Ising model on the bcc lattice: how to share the energy among clusters

The infinite bcc lattice consists of the integer points (x, y, z) with all three coordinates even or all odd, with metric R² = x² + y² + z². Each site has a spin σ = ±1, and H = Σ J σᵢσⱼ, counting each pair once, with couplings labelled by symmetry class.

class | R² | example | pairs per site
1 | 3 | (0,0,0) to (1,1,1) | 4
2 | 4 | (0,0,0) to (2,0,0) | 3
4 | 11 | (0,0,0) to (3,1,1) | 12

Bound the ground-state energy per site, E₀, for (J₁, J₂, J₄) = (−8, 3, 5), (−3, 3, 2) and (4, −2, −1).

With spatial averages C = ⟨σᵢσⱼ⟩, the energy per site is E = 4J₁C₁ + 3J₂C₂ + 12J₄C₄. If a cluster's energy ε averages to E over its symmetry images, then E₀ ≥ min ε. Equal shares divide each coefficient by the number of such terms in the cluster. Optimized shares, from a linear program, move weight between terms that are congruent under the lattice's symmetries. Consistent marginals also allow differences of congruent products that are not in H, which average to zero too. Every bound is checked exactly on all states. The clusters need not be nested, and a site's letter also stands for its value.

sites | cluster | terms in C₁, C₂, C₄ | states up to symmetry
6 | a (0,0,0), b (2,0,0), c (0,2,0), d (2,2,0), e (1,1,1), f (1,1,3) | 4, 5, 4 | 24
8 | a (0,0,0), b (0,2,0), c (−3,1,1), d (−1,1,1), e (1,1,1), f (3,1,1), g (0,0,2), k (0,2,2) | 8, 7, 8 | 60
9 | a (0,−2,0), b (−2,0,0), c (0,0,0), d (2,0,0), e (0,2,0), f (−1,−1,1), g (1,−1,1), k (−1,1,1), l (1,1,1) | 12, 8, 8 | 102
12 | a (0,0,0), b (2,0,0), c (0,2,0), d (2,2,0), e (1,−1,1), f (−1,1,1), g (3,1,1), k (1,3,1), l (0,0,2), m (2,0,2), o (0,2,2), p (2,2,2) | 16, 12, 16 | 354
14 | a (1,1,−1), b (0,0,0), c (2,0,0), d (0,2,0), e (2,2,0), f (1,−1,1), g (−1,1,1), k (3,1,1), l (1,3,1), m (0,0,2), o (2,0,2), p (0,2,2), r (2,2,2), s (1,1,3) | 24, 12, 24 | 554

The 6-site cluster can be checked by hand. The table below lists its states up to symmetry and a flip of all spins, with their sums of the terms in C₁, C₂, C₄, and their energies.
For (−8, 3, 5), equal shares for (C₁, C₂, C₄) are (−8, 9/5, 15), which gives ε₁ ≥ −433/5. Adding −(203/10)ef + (203/40)(ab + ac + bd + cd), which averages to 0, gives ε₁′ ≥ −46.
For (−3, 3, 2), equal shares are (−3, 9/5, 6), which gives ε₂ ≥ −153/5. Adding −(63/10)ef + (63/40)(ab + ac + bd + cd), which averages to 0, gives ε₂′ ≥ −18.
For (4, −2, −1), equal shares are (4, −6/5, −3), which gives ε₃ ≥ −158/5. Adding −(44/5)ef + (11/5)(ab + ac + bd + cd), which averages to 0, gives ε₃′ ≥ −14.

abcdef | sums of its terms | 5ε₁ | 2ε₁′ | 5ε₂ | 2ε₂′ | 5ε₃ | ε₃′
++++++ | 4, 5, 4 | 185 | 74 | 105 | 42 | −10 | −2
+++++− | 4, 3, −4 | −433 | −92 | −153 | −36 | 122 | 42
++++−+ | −4, 3, 4 | 487 | 276 | 207 | 108 | −158 | −14
++++−− | −4, 5, −4 | −95 | −38 | −15 | −6 | −50 | −10
+++−++ | 2, 1, 2 | 79 | −9 | 39 | 3 | 4 | −8
+++−+− | 2, −1, −2 | −239 | −55 | −99 | −27 | 76 | 24
+++−−+ | −2, −1, 2 | 221 | 129 | 81 | 45 | −64 | −4
+++−−− | −2, 1, −2 | −61 | −65 | −21 | −21 | −16 | −12
++−−++ | 0, 1, 0 | 9 | −37 | 9 | −9 | −6 | −10
++−−+− | 0, −1, 0 | −9 | 37 | −9 | 9 | 6 | 10
+−−+++ | 0, −3, 0 | −27 | −92 | −27 | −36 | 18 | −14
+−−++− | 0, −5, 0 | −45 | −18 | −45 | −18 | 30 | 6

For (−8, 3, 5), take σ = −1 only at (0,0,−2), (1,1,−1), (0,−2,0), (−2,0,0), (0,0,0), (−2,2,0), (1,−1,1), (−1,1,1), (3,3,1), (0,−2,2), (−2,0,2), (−2,2,2), (3,1,3), (−1,3,3), (1,3,3), (1,1,5), with periods (4,4,0), (4,0,4), (0,4,4) (32-site cell). Its moments (C₁, C₂, C₄) are (5/16, 0, −5/16), so E₀ ≤ −115/4. The table gives a lowest state of each cluster under equal shares, and its lower bounds. Gaps, in brackets, are relative to the ordering energy (a uniformly random configuration’s energy minus this one’s), 115/4. Consistent marginals gain nothing over optimized shares on these clusters. An entry “same” repeats the bound to its left.

sites | lowest state | equal | optimized
6 | +++++− | −433/5 (201%) | −46 (60%)
8 | ++−++−++ | −617/7 (207%) | −46 (60%)
9 | ++−++−−−− | −148/3 (72%) | −46 (60%)
12 | +++−++−−+−−− | −46 (60%) | same
14 | ++++−++−−+−−−− | −46 (60%) | same

So −46 ≤ E₀ ≤ −115/4. On 6 sites equal shares pick +++++−, which, averaged over the cluster's symmetries, gives ⟨ab⟩ = 1 but ⟨ef⟩ = −1, although these are congruent.

For (−3, 3, 2), take the structure found for (−8, 3, 5). Its moments are (5/16, 0, −5/16), so E₀ ≤ −45/4. Gaps, in brackets, are relative to the ordering energy, 45/4. Consistent marginals gain nothing over optimized shares on these clusters.

sites | lowest state | equal | optimized
6 | +++++− | −153/5 (172%) | −18 (60%)
8 | ++−++−++ | −225/7 (186%) | −18 (60%)
9 | ++−++−−−− | −20 (78%) | −18 (60%)
12 | +++−++−−+−−− | −18 (60%) | same
14 | ++++−++−−+−−−− | −18 (60%) | same

So −18 ≤ E₀ ≤ −45/4.

For (4, −2, −1), take σ = −1 only where 3x − z ≡ 0, 2 mod 8 (4-site cell). Its moments are (−1/2, 1/3, 1/6), so E₀ ≤ −12. Gaps, in brackets, are relative to the ordering energy, 12. Consistent marginals gain nothing over optimized shares on these clusters.

sites | lowest state | equal | optimized
6 | ++++−+ | −158/5 (163%) | −14 (17%)
8 | +++−−+++ | −214/7 (155%) | −14 (17%)
9 | +++−−−−−+ | −14 (17%) | same
12 | +++−−−+++++− | −16 (33%) | −14 (17%)
14 | ++−−−−−+++++−− | −14 (17%) | same

So −14 ≤ E₀ ≤ −12.

The linear programs for the two largest clusters took 0.1 s on 12 sites and 0.2 s on 14 sites.